Temple and Schur bounds for Ni₄ as a square with coupled diagonals

All 4 sites are Ni²⁺ (s = 1). H = Σ J Sᵢ·Sⱼ over 6 bonds (model values, cm⁻¹):
J = 16 on 3–4
J = 12 on 1–2, 2–3
J = 10 on 1–4
J = −4 on 1–3, 2–4
Bound E(S), the lowest energy of total spin S, and find the ground state's spin.

Bounds are rounded outwards (lower ones down, upper ones up), and the terms of Schur's sum are rounded up. Errors and differences come from the printed numbers.

With S(…) summing spins, H is H₀ = −4 S₁·S₃ − 4 S₂·S₄ + 12 S(1,3)·S(2,4) plus V = −2 S₁·S₄ + 4 S₃·S₄. If S(1,3) and S(2,4) have spins a and b, H₀ has Kambe's levels ε = −8 a(a+1) − 8 b(b+1) + 6 S(S+1) + 16. Piece by piece,
  −2 S₁·S₄ ≥ −2×1×1 = −2
  4 S₃·S₄ ≥ −4×1×(1 + 1) = −8
So V ≥ −2 − 8 = −10.

By Weyl, a sector's nth level is at least its nth ε − 10; ρ is this bound for n = 2. Its first Kambe state has ⟨H⟩ = η ≥ E, where each bond of V adds J × projection factors × the dot product of the groups it joins. V's squared elements w to other states follow from 6j symbols, and only nonzero ones are listed. Temple gives E ≥ η − Σw/(ρ − η) if η < ρ. The Schur complement gives E ≥ L if L < ρ and Σ w/(ε − 10 − L) ≤ η − L.

S = 0, 3 multiplets: (a, b) = (2, 2) at ε = −80, (1, 1) at −16, (0, 0) at 16.
  η = −80 − 2×(1/2)×(1/2)×(−6) + 4×(1/2)×(1/2)×(−6) = −83, and ρ = −26.
  To (1, 1) at −16: w = (−2 − 4)²×5/12 = 15
  Temple: E ≥ −83 − 15/57 ≥ −83.264.
  Schur: L = −83.262 works, as 15/57.262 ≤ 0.262 ≤ 0.262.

S = 1, 6 multiplets: (a, b) = (2, 2) at ε = −68, (1, 2) at −36, (2, 1) at −36, (1, 1) at −4, …
  η = −68 − 2×(1/2)×(1/2)×(−5) + 4×(1/2)×(1/2)×(−5) = −70.5, and ρ = −46.
  To (1, 2) at −36: w = (−2 − 4)²×3/16 = 6.75
  To (2, 1) at −36: w = (−2 + 4)²×3/16 = 0.75
  To (1, 1) at −4: w = (−2 − 4)²×5/16 = 11.25
  Temple: E ≥ −70.5 − 18.75/24.5 ≥ −71.266.
  Schur: L = −70.998 works, as 6.75/24.998 + 0.75/24.998 + 11.25/56.998 ≤ 0.2701 + 0.0301 + 0.1974 = 0.4976 ≤ 0.498.

Diagonalization certifies −83.22816 ≤ E(0) ≤ −83.22815. Errors from that upper end, relative to η − E ≈ −83 + 83.22815 = 0.22815, with Schur and Ritz keeping the lowest Kambe states exactly:
  Weyl: ≥ −90 (2968%)
  Temple: ≥ −83.264 (16%)
  1 state: ≥ −83.262 (15%), ≤ −83 (100%)
  2 states: ≥ −83.22835 (0.088%), ≤ −83.2264 (0.77%)

For other spins Weyl gives E(2) ≥ −54 from (2, 2), E(3) ≥ −18 from (2, 2), E(4) ≥ 30 from (2, 2). So S = 0 is lowest, by between −70.998 + 83.22815 = 12.23015 and −70.5 + 83.22816 = 12.72816 cm⁻¹.